13 particles with the Riesz repulsion 1/r⁶ in a periodic 2D cell

13 identical classical particles lie in a periodic cell of area 13, which is a 1 : √2 rectangle. They and their images interact by v(r) = 1/r⁶. Enclose e₀, the least value of the energy per particle e.

Bounds, including those on the frustration, are rounded outwards (lower ones down, upper ones up). Gaps come from the printed bounds.

The edges are 3.032, 4.288, and the wave exp(2πik·x) with indices (n₁ n₂) has k² = q/18.385, where q = 2n₁² + n₂². Take Ewald's split v = s + w with s = ∫ exp(−τr²) τ² dτ/Γ(3) over τ > π, and let a hat denote the Fourier transform. Then e = b + ½ Σ s(r) + ½ Σ m ŵ(k). The first sum is over a particle's partners and images, averaged over particles, and the second over k ≠ 0, with m = |Σ exp(2πik·x)|²/169. The constant is b = [ŵ(0) − w(0)]/2 = 1.2919. Both sums are nonnegative, so e₀ ≥ 1.291.

A Bravais lattice fits if its reciprocal basis has integer indices with determinant ±13. The best found are:
basis | q | first three r (partners) | ½ Σ s | ½ Σ m ŵ | e, at most
(2 −3) (3 2) | 17, 22 | 0.962 (2), 1.094 (2), 1.212 (2) | 0.775 | 0.233 | 2.300
(1 4) (3 −1) | 18, 19 | 0.989 (2), 1.017 (2), 1.34 (2) | 0.785 | 0.238 | 2.315
(1 3) (4 −1) | 11, 33 | 0.774 (2), 1.34 (2), 1.36 (2) | 3.338 | 0.556 | 5.19
(2 −1) (1 6) | 9, 38 | 0.7 (2), 1.399 (2), 1.438 (2) | 6.827 | 0.845 | 8.97
The best of 304 numerical descents is lower by 0.021. A particle's nearest partners average 1.23 at 0.97–0.98, 0.62 at 0.99, 0.77 at 1.01–1.02, 0.62 at 1.05–1.06, 0.31 at 1.09 and 0.31 at 1.11, and its verified energy gives e₀ ≤ 2.279.

Following Delsarte and Yudin, move a function g(x) = Σ g_k cos(2πk·x)/13 from the first sum to the second. Both stay nonnegative if g lies below s summed over images and g_k ≥ −ŵ(k), and the bound rises by [g₀ − g(0)]/2. Linear programs find g, and Taylor bounds on boxes prove the inequality. Gaps are relative to the 0.987 between b and the upper bound. Unused waves have g_k = 0, so their ½ Σ m ŵ is dropped, which is listed for the best trial on the same scale. The relaxed (dual) optimum can give an unused wave an impossible m ≤ −0.002, and the first with k² < 5.5 is named.
q up to | waves | lower bound | gap | dropped | violated | seconds
6 | 14 | 1.553 | 74% | 24% | m(2 0) = −0.32 | 0.1
12 | 30 | 1.883 | 40% | 23% | m(2 3) = −0.12 | 0.2
19 | 46 | 1.973 | 31% | 8.9% | m(2 5) = −0.016 | 0.1
41 | 92 | 2.112 | 17% | under 0.1% | m(3 5) = −0.11 | 0.2
59 | 136 | 2.132 | 15% | under 0.1% | m(4 6) = −0.013 | 0.5
89 | 202 | 2.132 | 15% | under 0.1% | m(7 0) = −0.031 | 0.3
So 2.132 ≤ e₀ ≤ 2.279.

Some waves of the best certificate, with m averaged over those related by symmetry (uncertified; 0 means zero within the solvers' tolerance):
indices | number | q | k | ŵ | ŵ + g_k | m, relaxed | m, trial
(0 1) | 2 | 1 | 0.233 | 5.72 | 10.0 | 0 | 3×10⁻⁵
(1 0) | 2 | 2 | 0.330 | 4.36 | 7.87 | 0 | 0.00048
(1 1) | 4 | 3 | 0.404 | 3.37 | 6.16 | 0 | 4×10⁻⁵
(1 2) | 4 | 6 | 0.571 | 1.64 | 2.90 | 0 | 9×10⁻⁶
(2 0) | 2 | 8 | 0.660 | 1.04 | 1.83 | 0 | 1×10⁻⁵
(0 3) | 2 | 9 | 0.700 | 0.838 | 1.25 | 0 | 8×10⁻⁶
(2 1) | 4 | 9 | 0.700 | 0.838 | 1.34 | 0 | 0.0062
(1 3) | 4 | 11 | 0.774 | 0.543 | 0.683 | 0 | 4×10⁻⁵
(2 2) | 4 | 12 | 0.808 | 0.439 | 0.461 | 0 | 0.00046
(0 4) | 2 | 16 | 0.933 | 0.190 | 0 | 0.082 | 0.15
(2 3) | 4 | 17 | 0.962 | 0.155 | 0.0081 | 0 | 0.29
(1 4) | 4 | 18 | 0.989 | 0.127 | 0 | 0.21 | 0.069
(3 0) | 2 | 18 | 0.989 | 0.127 | 0 | 0.24 | 4×10⁻⁵
(3 1) | 4 | 19 | 1.017 | 0.103 | 0 | 0.12 | 0.0011
(3 2) | 4 | 22 | 1.094 | 0.0566 | 0 | 0.36 | 0.60
(2 4) | 4 | 24 | 1.143 | 0.0381 | 0 | 0.41 | 0.0045
(0 5) | 2 | 25 | 1.166 | 0.0313 | 0 | 0.37 | 0.055
(1 5) | 4 | 27 | 1.212 | 0.0211 | 0.012 | 0 | 0.36
(3 3) | 4 | 27 | 1.212 | 0.0211 | 0 | 0.11 | 0.032
(4 0) | 2 | 32 | 1.319 | 0.00801 | 0 | 0.053 | 7×10⁻⁵
Over all waves, and from unrounded values, the trial's ½ Σ (ŵ + g_k) m is 43% of the gap, with 11% from (2 1), and its pairs' s − g is the rest.

The infinite triangular crystal has e = 2.071. This cell provably frustrates it, by between 0.061 and 0.21 per particle.